Josephson array at offset charge 1/2 on the body-centred cubic lattice: moment bootstrap

On the infinite body-centred cubic lattice, each site has a phase θ and an integer charge n = −i∂/∂θ. A site has 8 neighbours. With ν = n − 1/2 and θ_ij = θ_i − θ_j,
H = ½ Σ ν_i² + 0.1 Σ_⟨ij⟩ ν_i ν_j − 0.1 Σ_⟨ij⟩ cos θ_ij.
Bound the ground-state energy per site, e.

Bounds and proved ranges are rounded outwards (lower ends down, upper ends up). Gaps come from the rounded bounds.

A first lower bound is an uncertainty relation. Let C + iS = 0.1 Σ_j exp i(θ − θ_j) around a site, so that C² + S² ≤ 0.64. For A = ν − i(5/3)S, A†A ≥ 0 reads ν² ≥ (5/3)C − (25/9)S². Using 2ν_i ν_j ≥ −ν_i² − ν_j², a site's energy is at least 0.1ν² − ½C ≥ (5/18)C² − (1/3)C − 8/45, so e ≥ −5/18. Using instead ν² ≥ 1/4 and C ≤ 0.8 gives −3/8.

Trial states give the upper bounds −0.018 from a mean-field product with ⟨n⟩ = 0.35 to 0.65 and |⟨exp iθ⟩| = 0.67; −0.023 from a product of clusters of 4 sites.

The bootstrap works with the moments of a large periodic lattice's ground state, which stays a ground state when averaged over the space group, complex conjugation, the global phase and (θ, ν) → (−θ, −ν). Let 1 be a neighbour of site 0, and average over the choices. Products are Weyl-ordered. Then
e = ½⟨ν²⟩ + 0.4⟨ν₀ν₁⟩ − 0.4⟨cos(θ₀ − θ₁)⟩.
Minimizing this under constraints that the ground state obeys gives a lower bound. For any operators O, the matrix ⟨O†O′⟩ is positive (positivity), and ⟨[H, O]⟩ = 0 (stationarity). As no O can lower the energy, the matrix G(O, O′) = ½⟨O†[H, O′] + O′†[H, O]⟩ is positive too (stability). For example,
G(ν, ν) = 0.4⟨cos(θ₀ − θ₁)⟩
G(exp(iθ), exp(iθ)) = 1/2

The first rung is positivity for the operators 1, ν₀, and ν_j and exp ±iθ_0j for the 8 neighbours j of site 0. Later rungs add stationarity and stability, which grow with the moments in use, and these groups of operators (not counting any that the first rung has):
phases (9 operators): exp iθ within one step
two-step (108 operators): exp iθ_ik for two-step paths ijk that contain site 0
doubles (16 operators): exp 2iθ_ij on bonds at site 0
kicks (50 operators): exp iθ_i times 1, ν_i, ν_j or exp iθ_ij on the same bonds
currents (32 operators): ν_i exp ±iθ_ij there
integers: ⟨O†N(N − 1)O′⟩ is positive for phase factors O, as N = n₀ or n₀ + n_j is a whole number
Each dual certificate is checked in interval arithmetic. Its residual is controlled by a priori bounds from ⟨ν²⟩ ≤ 6.3, which holds because e is at most the energy of n = 0.

Each row keeps the earlier constraints. Where there was a choice, the first column shows the gap that each candidate would leave, and the best was taken. Gaps to −0.023 are relative to the best trial state's gain over the state n = 0, which is 0.225 + 0.023 = 0.248.
gap if added | added | moments | largest matrix | e ≥ | gap | seconds (other candidates excluded)
– | first rung | 13 | 26 | −0.134 | 45% | 0.02
phases 45%, two-step 34%, doubles 32%, kicks 28%, currents 29%, integers 43%, stationarity 45%, stability 45% | kicks | 40 | 50 | −0.092 | 28% | 0.04
phases 28%, two-step 26%, doubles 28%, currents 27%, integers 27%, stationarity 28%, stability 26% | two-step | 126 | 134 | −0.087 | 26% | 0.5
phases 26%, doubles 26%, currents 23%, integers 25%, stationarity 26%, stability 25% | currents | 137 | 166 | −0.080 | 23% | 0.8
phases 23%, doubles 23%, integers 22%, stationarity 23%, stability 23% | integers | 496 | 166 | −0.078 | 22% | 2
phases 22%, doubles 22%, stationarity 22%, stability 22% | doubles | 525 | 182 | −0.077 | 22% | 2
phases 22%, stationarity 22%, stability 21% | stability | 1253 | 182 | −0.076 | 21% | 13
phases 21%, stationarity 21% | stationarity | 1253 | 182 | −0.074 | 21% | 13
– | phases | 1253 | 182 | −0.074 | 21% | 15
The last rung has 29 stationarity equations. Its gap is 22% without two-step, 22% without currents, 22% without stability, 22% without doubles and still 21% without any one of stationarity, integers, phases or kicks.

Some optimal moments of the first and last rungs follow. They are uncertified, and quantities at an optimum use their unrounded values. Extremizing a moment on the last rung, with the energy held below the best trial state's, proves a range for it. A dash marks a first-rung moment that isn't in e, or a range that wasn't calculated.
moment | first rung | last rung | proved range
⟨ν²⟩ | 0.17 | 0.33 | 0.24 to 0.93
⟨cos(θ₀ − θ₁)⟩ | 0.52 | 0.49 | 0.15 to 0.62
⟨ν₀ν₁⟩ | −0.02 | −0.11 | −0.70 to 0.02
⟨cos(2θ₀ − 2θ₁)⟩ | – | 0.056 | –
In all, −0.074 ≤ e ≤ −0.023.

With kicks, two-step, currents, integers and doubles added, at other Josephson couplings:
factor | e ≥ | trial state's e | ⟨ν²⟩
1/4 | 0.0203 | 0.0247 | 0.249 to 0.294
1/2 | 0.0006 | 0.024 | 0.24 to 0.50
2 | −0.298 | −0.242 | 0.27 to 1.21
4 | −0.851 | −0.781 | 0.44 to 1.69